Magnetization steps of spins 1/2 on a trivalent cage of 6 quadrilaterals and 4 hexagons

All 16 sites have spin s = 1/2. H = Σ J Sᵢ·Sⱼ over 24 bonds:
J = 1 on the path 1–2–…–16, 1–4, 1–10, 2–11, 3–14, 5–8, 6–15, 7–16, 9–12, 13–16
Bound the lowest energy E(S) of each total spin. With M the total Sᶻ, which M are provably the ground state's in H − hM?

Bounds on E(S) are rounded outwards (lower ones down, upper ones up). Gaps, steps and percentages come from the printed numbers.

The polarized state has E(8) = 24×0.25 = 6. A magnon Σ uᵢS⁻ᵢ lowers this by ε if εuᵢ = Σⱼ J sⱼ(uᵢ − uⱼ). Here Σⱼ J sⱼ is 1.5 on every site, which leads to ε(ε − 1)(ε − 2)(ε − 3)(ε² − 2ε + 1/2)(ε² − 4ε + 7/2)(ε⁴ − 6ε³ + (25/2)ε² − (21/2)ε + 23/8)² = 0. The largest ε is 3. Magnons are bosons whose hard cores and SᶻSᶻ repulsion (J > 0) only raise the energy, so E(8 − k) ≥ 6 − 3k, and ε is the saturation field. A mode with this ε has u = 1 on {1,3,5,7,9,11,13,15} and −1 on {2,4,6,8,10,12,14,16}.

For S = 3, split H − 2M into solvable pieces, whose minima add up to a lower bound. S(A) sums the spins on the sites A, and a ⊗ b → c gives the sizes of two spins and of their sum. M′ is a piece's own M:
  S₁·S₁₀ − M′ is least at 1/2 ⊗ 1/2 → 0: −0.75 − 1×0 = −0.75; likewise S₂·S₁₁, S₆·S₁₅ and S₇·S₁₆
  S₃·S₁₄ − M′ is least at 1/2 ⊗ 1/2 → 0: −0.75 − 1×0 = −0.75; likewise S₄·S₅, S₈·S₉ and S₁₂·S₁₃
  S(1,3)·S(2,4) − M′ is least at 1 ⊗ 1 → 0: −2 − 1×0 = −2; likewise S(5,7)·S(6,8), S(9,11)·S(10,12) and S(13,15)·S(14,16)
The pieces' fields total 2×1 = 2 on every site. The sum is −4×0.75 − 4×0.75 − 4×2 = −14, so at M = S, E(S) ≥ −14 + 2S.

A moment bound minimizes ⟨H⟩ requiring only ⟨O†O⟩ ≥ 0 for spin polynomials O of a given degree (at degree 3, scalars and vectors on connected sites), and that S² acts as S(S+1) in the moments used. From degree 2 it also uses two facts about a sector's lowest state: ⟨[H, Sᵢ·Sⱼ×Sₖ]⟩ = 0, and ⟨[O, [H, O]]⟩ ≥ 0 for O = Σ c Sᵢ·Sⱼ. At S = 3 the sizes are 20 (<0.1 s), 756 (2 s) and 2101 (9 s) moments. Certified bounds on E(S), with the pieces retuned for each S:
S | multiplets | magnons ≥ | pieces ≥ | degree 1 ≥ | degree 2 ≥ | degree 3 ≥ | trial ≤
7 | 15 | 3.000 | 3.000 | −7.501 | 2.999 | 2.999 | 3.000
6 | 104 | 0.000 | 0.000 | −10.126 | 0.076 | 0.143 | 0.178
5 | 440 | −3.000 | −3.000 | −12.376 | −2.564 | −2.448 | −2.373
4 | 1260 | −6.000 | −6.000 | −14.251 | −4.825 | −4.673 | −4.562
3 | 2548 | −9.000 | −8.000 | −15.751 | −6.624 | −6.501 | −6.375
2 | 3640 | −12.000 | −10.000 | −16.876 | −7.975 | −7.887 | −7.754
1 | 3432 | −15.000 | −10.000 | −17.626 | −8.858 | −8.790 | −8.695
0 | 1430 | −18.000 | −10.000 | −18.001 | −9.263 | −9.210 | −9.190

Relative to the spectrum's width, about 6 + 9.19 = 15.19, the worst gaps to the trial energies are 58% for magnons (at S = 0), 15% for pieces (at S = 2), 69% for degree 1 (at S = 7), 1.7% for degree 2 (at S = 4) and 0.88% for degree 3 (at S = 2).

M = S is lowest wherever its trial energy − hS is below the lower bound − hS′ of every other spin S′. That proves these steps below saturation:
  M = 0 between h = 0 and −8.79 + 9.19 = 0.4
  M = 1 between h = −8.695 + 9.21 = 0.515 and −7.887 + 8.695 = 0.808
  M = 2 between h = −7.754 + 8.79 = 1.036 and −6.501 + 7.754 = 1.253
  M = 3 between h = −6.375 + 7.887 = 1.512 and −4.673 + 6.375 = 1.702
  M = 4 between h = −4.562 + 6.501 = 1.939 and −2.448 + 4.562 = 2.114
  M = 5 between h = −2.373 + 4.673 = 2.3 and 0.143 + 2.373 = 2.516
  M = 6 between h = 0.178 + 2.448 = 2.626 and 3 − 0.178 = 2.822
  M = 7 between h = 3 − 0.143 = 2.857 and 6 − 3 = 3
The widest of these, at M = 0, spans 13% of the saturation field. The graph is bipartite, so Lieb–Mattis gives S = 0 at h = 0 without any numerics.